Counting the bound states of a sech-type well in two-dimensional hyperbolic space

(a) A particle in two-dimensional hyperbolic space of curvature −1 has H = −∇² + V with V = −8 sech²r + 2 sech⁶r (ħ²/2m = 1), where r is the distance from a fixed point. How many levels E₀ < E₁ < … lie below the continuum among radial states? Also enclose the highest of them.
(b) As in (a), with V = −8 sech²r + 6 sech⁶r.
(c) As in (a), with V = −8 sech²r + 10 sech⁶r.

Bounds are rounded outwards (lower ones down, upper ones up). Gaps and percentages come from the rounded numbers as printed.

(a) All levels below are those among radial states. Here ∇²ψ = ψ″ + ψ′ coth r, with weight sinh r. Put y = sech²r ∈ (0, 1], so that y′ = −2y tanh r, tanh²r = 1 − y and V = 2y³ − 8y. The continuum starts at 1/4, which is also the min–max value of any level that doesn't exist.

The Pöschl–Teller potential V₀ = −35y/4 has levels eₙ = 1/4 − (2 − 2n)² for n < 1, and a continuum from 1/4. Since
  V − V₀ = 3y/4 + 2y³ ≥ 0
min–max gives E₁ ≥ 1/4. So there is at most one level among radial states.

The state ψ = (sech r)^a has ⟨yⁿ⁺¹⟩/⟨yⁿ⟩ = (2a + 2n − 1)/(2a + 2n + 1), and kinetic energy 2a²/(2a + 1). So ⟨H⟩ = 2a²/(2a + 1) − 8(2a − 1)/(2a + 1) + 2(2a − 1)/(2a + 5), which has a minimum near a = 2.03, and a = 2 gives E₀ ≤ 8/5 − 24/5 + 2/3 = −38/15 < −2.533. That is below 1/4, so the count among radial states is exactly one.

For real W(r), integrating ‖ψ′ + Wψ‖² by parts gives H = A†A + U, with A = d/dr + W and U = V + div W − W², where div W = W′ + W coth r. As A†A ≥ 0, E₀ ≥ inf U, and a number lies under U if the difference can be written with no negative term. With W = (a + by²) tanh r, U = a − a² + (a² + a − 8)y − (2ab + 3b)y² + (2ab + 5b + 2)y³ − b²y⁴ + b²y⁵, and inf U is largest near a = 2.09 and b = −0.369. For W = (52/25 − 9y²/25) tanh r,
  div W = 52/25 + 52y/25 + 27y²/25 − 9y³/5 and W² = 2704/625 − 2704y/625 − 936y²/625 + 936y³/625 + 81y⁴/625 − 81y⁵/625
  U = −1404/625 − 996y/625 + 1611y²/625 − 811y³/625 − 81y⁴/625 + 81y⁵/625
  U + 77/30 = (y − 1/2)²[(1 − y)[(1 − y)(162/625 + 81y/625) + 2353/2500] + 319/20000] + (1/32)(y − 179/250)² + 119/750000 ≥ 0
so E₀ ≥ −77/30 > −2.567.

So −2.567 ≤ E₀ ≤ −2.533, a gap of 1.2% of its binding energy (2.79). Numerically (uncertified) E₀ ≈ −2.5374. On the same scale the lower bound misses it by 1.1%, and the upper by 0.16%.

(b) Put y = sech²r ∈ (0, 1], so that y′ = −2y tanh r, tanh²r = 1 − y and V = 6y³ − 8y.

The Pöschl–Teller potential V₀ = −35y/4 has levels eₙ = 1/4 − (2 − 2n)² for n < 1, and a continuum from 1/4. Since
  V − V₀ = 3y/4 + 6y³ ≥ 0
min–max gives E₁ ≥ 1/4. So there is at most one level among radial states.

Take ψ = (1 − y/2)φ with φ = sech²r, so that ψ′/φ = (2y − 2) tanh r. Averaging over the normalized φ², ⟨yⁿ⁺¹⟩/⟨yⁿ⟩ = (2n + 3)/(2n + 5), so ⟨y⟩ = 3/5, ⟨y²⟩ = 3/7, ⟨y³⟩ = 1/3, ⟨y⁴⟩ = 3/11 and ⟨y⁵⟩ = 3/13. Then
  norm = ⟨1 − y + y²/4⟩ = 1 − 3/5 + 3/28 = 71/140
  kinetic = ⟨4 − 12y + 12y² − 4y³⟩ = 4 − 36/5 + 36/7 − 4/3 = 64/105
  potential = ⟨−8y + 8y² + 4y³ − 6y⁴ + 3y⁵/2⟩ = −24/5 + 24/7 + 4/3 − 18/11 + 9/26 = −39889/30030
and E₀ ≤ (64/105 − 39889/30030)/(71/140) < −1.417. That is below 1/4, so the count among radial states is exactly one.

With W = (a + by²) tanh r, U = a − a² + (a² + a − 8)y − (2ab + 3b)y² + (2ab + 5b + 6)y³ − b²y⁴ + b²y⁵, and inf U is largest near a = 1.59 and b = −1.34. For W = (19/12 − 4y²/3) tanh r,
  div W = 19/12 + 19y/12 + 4y² − 20y³/3 and W² = 361/144 − 361y/144 − 38y²/9 + 38y³/9 + 16y⁴/9 − 16y⁵/9
  U = −133/144 − 563y/144 + 74y²/9 − 44y³/9 − 16y⁴/9 + 16y⁵/9
  U + 61/40 = (y − 3/8)²[(1 − y)[(1 − y)(28/9 + 16y/9) + 37/36] + 1/24] + (311/23040 − 11y/2304) ≥ 0
so E₀ ≥ −61/40 = −1.525.

So −1.525 ≤ E₀ ≤ −1.417, a gap of 6.5% of its binding energy (1.67). Numerically (uncertified) E₀ ≈ −1.4244. On the same scale the lower bound misses it by 6.0%, and the upper by 0.44%.

(c) Put y = sech²r ∈ (0, 1], so that y′ = −2y tanh r, tanh²r = 1 − y and V = 10y³ − 8y.

The Pöschl–Teller potential V₀ = −35y/4 has levels eₙ = 1/4 − (2 − 2n)² for n < 1, and a continuum from 1/4. Since
  V − V₀ = 3y/4 + 10y³ ≥ 0
min–max gives E₁ ≥ 1/4. So there is at most one level among radial states.

Take ψ = (1 − 2y/3)φ with φ = (sech r)^(3/2), so that ψ′/φ = (7y/3 − 3/2) tanh r. Averaging over the normalized φ², ⟨yⁿ⁺¹⟩/⟨yⁿ⟩ = (n + 1)/(n + 2), so ⟨y⟩ = 1/2, ⟨y²⟩ = 1/3, ⟨y³⟩ = 1/4, ⟨y⁴⟩ = 1/5 and ⟨y⁵⟩ = 1/6. Then
  norm = ⟨1 − 4y/3 + 4y²/9⟩ = 1 − 2/3 + 4/27 = 13/27
  kinetic = ⟨9/4 − 37y/4 + 112y²/9 − 49y³/9⟩ = 9/4 − 37/8 + 112/27 − 49/36 = 89/216
  potential = ⟨−8y + 32y²/3 + 58y³/9 − 40y⁴/3 + 40y⁵/9⟩ = −4 + 32/9 + 29/18 − 8/3 + 20/27 = −41/54
and E₀ ≤ (89/216 − 41/54)/(13/27) = −75/104 < −0.721. That is below 1/4, so the count among radial states is exactly one.

With W = (a + by²) tanh r, U = a − a² + (a² + a − 8)y − (2ab + 3b)y² + (2ab + 5b + 10)y³ − b²y⁴ + b²y⁵, and inf U is largest near a = 1.24 and b = −2.65. For W = (5/4 − 8y²/3) tanh r,
  div W = 5/4 + 5y/4 + 8y² − 40y³/3 and W² = 25/16 − 25y/16 − 20y²/3 + 20y³/3 + 64y⁴/9 − 64y⁵/9
  U = −5/16 − 83y/16 + 44y²/3 − 10y³ − 64y⁴/9 + 64y⁵/9
  U + 43/48 = (y − 1/4)²[(64/9)y(y − 9/10)² + (416/45)(y − 2023/2080)² + 1719/52000] + (5/144)(1 − y) ≥ 0
so E₀ ≥ −43/48 > −0.896.

So −0.896 ≤ E₀ ≤ −0.721, a gap of 18% of its binding energy (0.977). Numerically (uncertified) E₀ ≈ −0.7265. On the same scale the lower bound misses it by 17%, and the upper by 0.56%.